Bound states of a waveguide junction with three leads

· · · · · · ↑ · ↑ ·
· · · · · · A B C D
· · E F G H I · · ·
· J K L M · N O · ·
← P · · · · Q · · ·

The lettered columns are 3, 2, 2, 3, 3, 3, 3, 2 and 3 wide, and the rows, from the top, 3, 2, 3 and 3 high. Each arrow continues its row or column to infinity. With hard walls, bound the eigenvalues λₙ of −∇² below the continuum.

Bounds are rounded outwards (lower ones down, upper ones up). Gaps and binding energies come from the printed numbers.

The leads are 2 and 3 wide, so the continuum's edge is π²/9 = 1.096623. Hersch's method gives each shared border its own number p, and adds p∫ψ² over that border to the energy on one side and −p∫ψ² on the other, which changes nothing in total. Each piece then separates into intervals with these Robin coefficients at their ends (∞ at walls), and λ₁ is at least the lowest piece's level. The table gives each interval's two coefficients and its ground state, with rounded constants and coordinates measured within the piece, and adds up the exact levels, each rounded down.

piece | x ends: ground state | y ends: ground state | level ≥
A | (∞, 0.74): sin(0.777x) | (−0.32, 0.75): sinh(0.262(3−y) + 0.36) | 0.604 − 0.069 = 0.535
B | (−0.74, 0.49): cosh(0.744(3−x) + 0.79) | (∞, ∞): sin(πy/3) | −0.553 + 1.096 = 0.543
C | (−0.49, 0.76): sinh(0.450(2−x) + 0.68) | (∞, 1.39): sin(0.862y) | −0.203 + 0.743 = 0.540
D | (−0.76, ∞): sinh(0.743(3−x)) | (∞, ∞): sin(πy/3) | −0.552 + 1.096 = 0.544
E | (∞, −0.14): sin(0.685x) | (−0.45, ∞): sin(0.271(2−y)) | 0.468 + 0.073 = 0.541
F | (0.14, 0.17): cos(0.384x − 0.35) | (−0.21, ∞): sin(0.623(2−y)) | 0.147 + 0.387 = 0.534
G | (−0.17, 1.39): sin(0.273(3−x) + 0.19) | (−0.15, ∞): sin(0.676(2−y)) | 0.074 + 0.457 = 0.531
H | (−1.39, 0.05): cosh(1.39(3−x) + 0.036) | (∞, ∞): sin(πy/2) | −1.934 + 2.467 = 0.533
I | (−0.05, ∞): sin(0.490(3−x)) | (0.33, 0.32): cos(0.541y − 0.55) | 0.239 + 0.292 = 0.531
J | (∞, −0.28): sin(0.227x) | (0.4, ∞): sin(0.697(3−y)) | 0.051 + 0.486 = 0.537
K | (0.28, −0.14): sin(0.168x + 0.54) | (∞, 0.45): sin(0.712y) | 0.028 + 0.506 = 0.534
L | (0.14, 0.14): cos(0.366x − 0.37) | (∞, 0.21): sin(0.631y) | 0.133 + 0.397 = 0.530
M | (−0.14, ∞): sin(0.415(3−x)) | (∞, 0.15): sin(0.605y) | 0.172 + 0.365 = 0.537
N | (∞, 0.76): sin(0.781x) | (0.76, −0.33): sinh(0.276y + 0.38) | 0.609 − 0.077 = 0.532
O | (−0.76, ∞): sinh(0.743(3−x)) | (∞, ∞): sin(πy/3) | −0.552 + 1.096 = 0.544
P | (0.75, ∞): sin(0.779(3−x)) | (∞, −0.4): sinh(0.263y) | 0.606 − 0.070 = 0.536
Q | (∞, ∞): sin(πx/3) | (∞, −0.76): sinh(0.743y) | 1.096 − 0.552 = 0.544

The leads at A and P, with p = −0.75, have π²/9 − 0.75² ≥ 0.534 and the lead at C, with p = −1.39, has π²/4 − 1.39² ≥ 0.535. So λ₁ ≥ 0.530.

Cutting off a lead 1.5 widths down with a Robin wall of coefficient κ leaves a tail that costs at least its threshold minus κ². So λₙ is at least the smaller of that and the cut region's n-th level, which finite elements bound by Lehmann–Goerisch. The same functions, with tails that decay at the rate κ, give upper bounds. Binding is the edge minus the upper bound.

n | widest lead's κ | lower | upper | binding/edge | gap/binding
1 | 0.7302 | 0.563289 | 0.563292 | 48.6% | 0.00056%
2 | 0.527 | 0.818734 | 0.818787 | 25.3% | 0.019%
3 | 0.4143 | 0.924857 | 0.924886 | 15.7% | 0.017%
4 | 0.3989 | 0.937418 | 0.937449 | 14.5% | 0.019%
5 | 0.1062 | 1.08530 | 1.08533 | 1.03% | 0.27%

Neumann cuts at the arrows' tails (Robin ones in narrower leads) leave level 6 at or above 1.103, so exactly five levels lie below the edge. The maps give the trial probabilities in percent (uncertified), with the sign of ψ, or ± where both signs matter.

n = 1, with under 1% in the leads:
 ·  ·  ·  ·  · <1 <1 <1 <1
 ·  5 14 10 <1 <1  ·  ·  ·
 2 15 33 21  · <1 <1  ·  ·
<1  ·  ·  ·  · <1  ·  ·  ·

n = 2, with 4% in the leads:
  ·   ·   ·   ·   · +33  +8  +1  <1
  ·  <1  <1  <1  +1 +20   ·   ·   ·
 <1  <1  <1  <1   · +26  +5   ·   ·
 <1   ·   ·   ·   ·  +2   ·   ·   ·

n = 3, with 8% in the leads:
  ·   ·   ·   ·   ·  <1  <1  <1  <1
  ·  +1  ±1  −5  <1  <1   ·   ·   ·
+33 +14  ±2  −9   ·  <1  <1   ·   ·
+27   ·   ·   ·   ·  <1   ·   ·   ·

n = 4, with 7% in the leads:
  ·   ·   ·   ·   · −25 −11  −2  −1
  ·  <1  <1  <1  <1  ±2   ·   ·   ·
 <1  <1  <1  <1   · +37  +9   ·   ·
 <1   ·   ·   ·   ·  +6   ·   ·   ·

n = 5, with 37% in the leads:
  ·   ·   ·   ·   ·  <1  <1  <1  <1
  ·  −3  ±2  +8  <1  <1   ·   ·   ·
 ±2 −14  ±4 +14   ·  <1  <1   ·   ·
+16   ·   ·   ·   ·  <1   ·   ·   ·